Ground-state energy of a 3:2 mixture of point ions with Z = 1 and 13 in 3 dimensions

Classical point ions of the species P and Q, with charges Z = 1 and 13, fill space in the proportions 3:2. The pair energy is Z_i Z_j/r. A rigid background of charge density −1 neutralizes them, so a formula unit takes the volume 29. Bound E₀, the infimum of the energy per formula unit P₃Q₂ over all periodic arrangements, with any cell.

Bounds are rounded outwards (lower ones down, upper ones up). Gaps and other differences come from the printed bounds.

Spread each charge over a ball of radius a. That can only lower the repulsions, and the smeared system's field energy is nonnegative. Undoing the self-energy and the change in the background's attraction leaves −3Z²/(5a) − 2πZa²/5 per particle (Onsager, Lieb and Narnhofer). With one radius for all, the best volume is ΣZ²/ΣZ = 341/29, so a = 1.411 and E₀ ≥ −217.56 (bounds use the unrounded a). It's better to let each cover just the background that it neutralizes, which gives −0.9Z²/a:
species | a | bound per particle | number
P | 0.62035 | −1.45080 | 3
Q | 1.4587 | −104.27439 | 2
The sum is E₀ ≥ −212.902.

Neutral crystals can coexist as thick slabs, and their energies add. The table gives Ewald energies per particle. It has the pure crystals and the best compounds tried (overall or for this composition), whose free parameters are tuned within a range.
formula | structure type | if unmixed | change | value, at most
P | bcc | – | – | −1.44423
Q | bcc | – | – | −103.80274
PQ | rock salt | −52.62349 | −0.16 | −52.78284
PQ | NiAs (c/a = 1.63) | −52.62349 | −0.16 | −52.78235
P₂Q | AlB₂ (c/a = 0.96) | −35.56373 | −0.015 | −35.57904
P₆Q | CaB₆ | −16.06687 | −0.053 | −16.11946
The lowest combination with the right composition is (9/5) PQ + (1/5) P₆Q, with E ≤ −212.5854. Here PQ is Fm-3m with a = 3.826, P at (0, 0, 0), Q at (1/2, 1/2, 1/2). Here P₆Q is Pm-3m with a = 2.668, Q at (0, 0, 0), P at (0.204, 1/2, 1/2). This state is 0.3166 above the better smearing bound. Overlaps account (from unrounded values) for 0.3% (P–P), 4.1% (P–Q) and 18.6% (Q–Q), and field energy for the rest.

More generally, replace each pair energy by a smooth h_ij(r) that is no larger. If the matrix of Fourier transforms ĥ_ij(k) is positive semidefinite, the sum of h over all pairs and self-pairs is a sum of squares over k, so keeping k = 0 alone gives E₀ ≥ [Σ n_i n_j ∫(h_ij − v_ij)/29 − Σ n_i h_ii(0)]/2, where n = 3, 2 and v_ij is the true pair energy. A semidefinite program takes h_ij as a Gaussian-smoothed pair energy plus a polynomial in r² times a Gaussian, and interval arithmetic verifies it. Its dual is the relaxed optimum, a set of neighbour shells (uncertified, and counted only above 0.02 neighbours) that no crystal need have. The uniform balls aren't among these functions, which is why a low degree can do worse. The table has the nearest shell of each kind of pair. Gaps are relative to the size of the upper bound.
method | P around P | Q around P | Q around Q | lower bound | gap | seconds (per Gaussian width)
one radius | – | – | – | −217.56 | 2.3% | –
own radii | – | – | – | −212.902 | 0.15% | –
degree 3 | 7.17 at 1.31 | 6.09 at 2.05 | 14.4 at 2.79 | −213.72 | 0.53% | 0.3
degree 7 | 0.88 at 1.13 | 5.91 at 1.93 | 11.9 at 2.73 | −212.740 | 0.073% | 0.3
degree 15 | 0.76 at 1.11 | 5.76 at 1.92 | 11.8 at 2.72 | −212.6818 | 0.045% | 0.7
degree 25 | 0.75 at 1.11 | 5.75 at 1.92 | 11.7 at 2.72 | −212.6790 | 0.044% | 1.6
So −212.6790 ≤ E₀ ≤ −212.5854. For comparison, PQ has 12 P around P at 2.71, 6 Q around P at 1.91 and 12 Q around Q at 2.71; P₆Q has 1 P around P at 1.09, 4 Q around P at 1.96 and 6 Q around Q at 2.67.

Do the species mix? For one species with Z = 1 at density 1, the same method proves an energy ε of at least −1.4481065 per particle. By scaling, a fully separated state, whatever its crystals, has E ≥ Σ n Z^(5/3) ε ≥ −212.5070, and the pure crystals above give E ≤ −211.9381. The combination above is lower, so mixing saves between 0.0784 and 0.7409 per formula unit.